Cutting a 12-site piece of the triangular lattice into fragments: lower bounds in the attractive Hubbard model

The sites, with one orbital each, lie on a triangular grid:

 1               2
   3   4   5   6   7
     8       9
      10  11  12

The 16 nearest-neighbour bonds are 3–4–5–6–7, 10–11–12, 1–3, 2–6, 2–7, 3–8, 4–8, 5–9, 6–9, 8–10, 9–11 and 9–12. The Hamiltonian is H = −t Σ hᵢⱼ + U Σ nᵢ↑nᵢ↓, where hᵢⱼ = Σσ (c†ᵢσ cⱼσ + h.c.) hops along a bond. Here t = 1 and U = −2, so energies are in units of t.

We bound E₀, the lowest energy of this finite lattice model with 11 electrons, using interacting pieces of at most five sites.

Bounds are rounded outwards (lower ones down, upper ones up). Gaps and percentages come from the printed numbers.

From above, the best determinant found gives −22.400 and a Lanczos vector of spin 1/2 over 731,808 determinants gives E₀ ≤ −22.982, with a hopping energy of −16.5. For a lower bound, put xᵢ = nᵢ − 1 and qᵢ = xᵢ²/2. Since Σxᵢ = −1, the on-site terms equal −2Σqᵢ + 1, and any multiple μ(Σxᵢ + 1) can be subtracted. If H is cut into pieces, E₀ is at least the sum of their lowest eigenvalues, each taken over all electron numbers N and spins S (Anderson's bound).

Start with the bonds. Each term is shared equally among those of the 16 pieces that contain it. Here μ = −1.2, which leaves a constant of 2.2. Like pieces share a row.

piece | how many | N, S | energy ≥
−h₁₃ − 2q₁ − (2/3)q₃ + 1.2x₁ + 0.4x₃ | 1 | 2, 0 | −3.031
−h₂₆ − q₂ − 0.5q₆ + 0.6x₂ + 0.3x₆ | 3 | 2, 0 | −2.442
−h₂₇ − (q₂ + q₇) + 0.6(x₂ + x₇) | 1 | 2, 0 | −2.562
−h₃₄ − (2/3)(q₃ + q₄) + 0.4(x₃ + x₄) | 4 | 2, 0 | −2.361
−h₅₆ − (2/3)q₅ − 0.5q₆ + 0.4x₅ + 0.3x₆ | 3 | 2, 0 | −2.317
−h₆₉ − 0.5(q₆ + q₉) + 0.3(x₆ + x₉) | 1 | 2, 0 | −2.266
−h₈,₁₀ − (2/3)q₈ − q₁₀ + 0.4x₈ + 0.6x₁₀ | 3 | 2, 0 | −2.475

So E₀ ≥ 2.2 − 3.031 − 3×2.442 − 2.562 − 4×2.361 − 3×2.317 − 2.266 − 3×2.475 = −36.805. The pieces' ground states disagree: ⟨q₃⟩ is 0.291 in {3, 4} but 0.369 in {1, 3} (the symmetry-averaged trial state has 0.308). Moving a little of a term to the piece where it contributes the higher energy raises the sum.

The next table tunes the shares, then adds a free-electron piece that spans the whole graph (its minimum is −Σ|one-electron levels|), and then lets overlapping pieces trade terms Sᵢ·Sⱼ, xᵢxⱼ and longer hops that cancel in the sum. Each entry has its own tuned μ. A piece that lies inside a larger one is dropped.

pieces | how many | sites in each | equal | tuned | free piece | trades | gap/hopping energy | seconds
bonds | 16 | 2 | −36.77 | −36.40 | −26.66 | −26.66 | 22% | 1.5
stars (a site and its neighbours) | 8 | 3–5 | −26.42 | −24.38 | −24.25 | −24.08 | 6.7% | 2.3
connected triples | 23 | 3 | −29.11 | −26.73 | −25.26 | −25.14 | 13% | 2.6
connected sets of four | 34 | 4 | −28.56 | −24.71 | −24.47 | −24.23 | 7.6% | 15

For the stars, the three steps remove 59%, 4% and 5% of the equal shares' gap.

Here is a whole certificate on the stars, with the shares from the column “free piece” rounded. Here μ = 0.06, which leaves a constant of 0.94. A piece's slack is its mean in the trial state less its bound.

piece | copies | N, S | energy ≥ | slack
−0.84h₁₃ − 0.45h₃₄ − 0.4h₃₈ − 2q₁ − 2.05q₃ − 0.03q₄ + 0.02q₈ + 0.03x₃ + 0.01x₄ | 1 | 4, 0 | −3.350 | 0.126
−0.85(h₂₆ + h₆₇) − 0.93h₂₇ − 0.44h₅₆ + 0.07h₅₉ − 0.35h₆₉ − 2(q₂ + q₆ + q₇) − 0.01q₅ + 0.01q₉ + 0.01(x₂ + x₇) + 0.09x₅ + 0.05x₉ | 1 | 4, 0 | −5.632 | 0.094
−0.27h₃₄ − 0.04h₃₈ − 0.31h₄₅ − 0.3h₄₈ − 1.82q₄ − 0.03x₃ + 0.01x₄ + 0.05x₅ − 0.05x₈ | 1 | 4, 0 | −1.588 | 0.155
−0.03h₃₄ − 0.32h₃₈ − 0.42h₄₈ − 0.54h₈,₁₀ + 0.05q₃ − 0.15q₄ − 1.98q₈ − 0.63q₁₀ − 0.03(x₃ + x₄) + 0.11x₈ + 0.06x₁₀ | 1 | 3, 1/2 | −2.363 | 0.162
−0.3h₄₅ − 0.27h₅₆ − 0.29h₅₉ − 0.05h₆₉ − 1.86q₅ + 0.05x₄ − 0.05(x₅ + x₆ + x₉) | 1 | 4, 0 | −1.583 | 0.183
−0.48h₅₉ − 0.34h₆₉ − 0.43h₉,₁₁ − 0.59h₉,₁₂ − 0.08h₁₁,₁₂ − 0.13q₅ − 2.2q₉ + 0.07q₁₁ − 0.8q₁₂ + 0.01(x₅ + x₆) + 0.14x₉ − 0.01x₁₁ − 0.04x₁₂ | 1 | 4, 0 | −2.894 | 0.136
−0.13h₈,₁₀ − 0.12h₁₀,₁₁ − 0.04q₈ − 0.85q₁₀ + 0.02q₁₁ − 0.03x₁₀ | 1 | 2, 0 | −0.636 | 0.084
−0.43h₉,₁₁ − 0.14h₉,₁₂ − 0.58h₁₀,₁₁ − 0.68h₁₁,₁₂ + 0.19q₉ − 0.52q₁₀ − 2.09q₁₁ − 1.2q₁₂ − 0.05x₉ + 0.08x₁₀ + 0.09x₁₁ − 0.09x₁₂ | 1 | 2, 0 | −3.205 | 0.182
−0.16h₁₃ − 0.15(h₂₆ + h₆₇) − 0.07h₂₇ − 0.25h₃₄ − 0.24(h₃₈ + h₁₁,₁₂) − 0.39h₄₅ − 0.28h₄₈ − 0.29h₅₆ − 0.3(h₅₉ + h₁₀,₁₁) − 0.26h₆₉ − 0.33h₈,₁₀ − 0.14h₉,₁₁ − 0.27h₉,₁₂ − 0.06x₁ − 0.07(x₂ + x₇) − 0.03x₃ − 0.1x₄ − 0.16x₅ − 0.02x₆ − 0.12x₈ − 0.15x₉ − 0.17x₁₀ − 0.14x₁₁ + 0.07x₁₂ | 1 | free | −3.984 | 0.191

So E₀ ≥ 0.94 − 3.350 − 5.632 − 1.588 − 2.363 − 1.583 − 2.894 − 0.636 − 3.205 − 3.984 = −24.295. The slacks add up to 1.313, which is this certificate's gap, and 15% of that lies in the free piece. The best entry in the table of all the cuts gives −24.08 ≤ E₀ ≤ −22.982.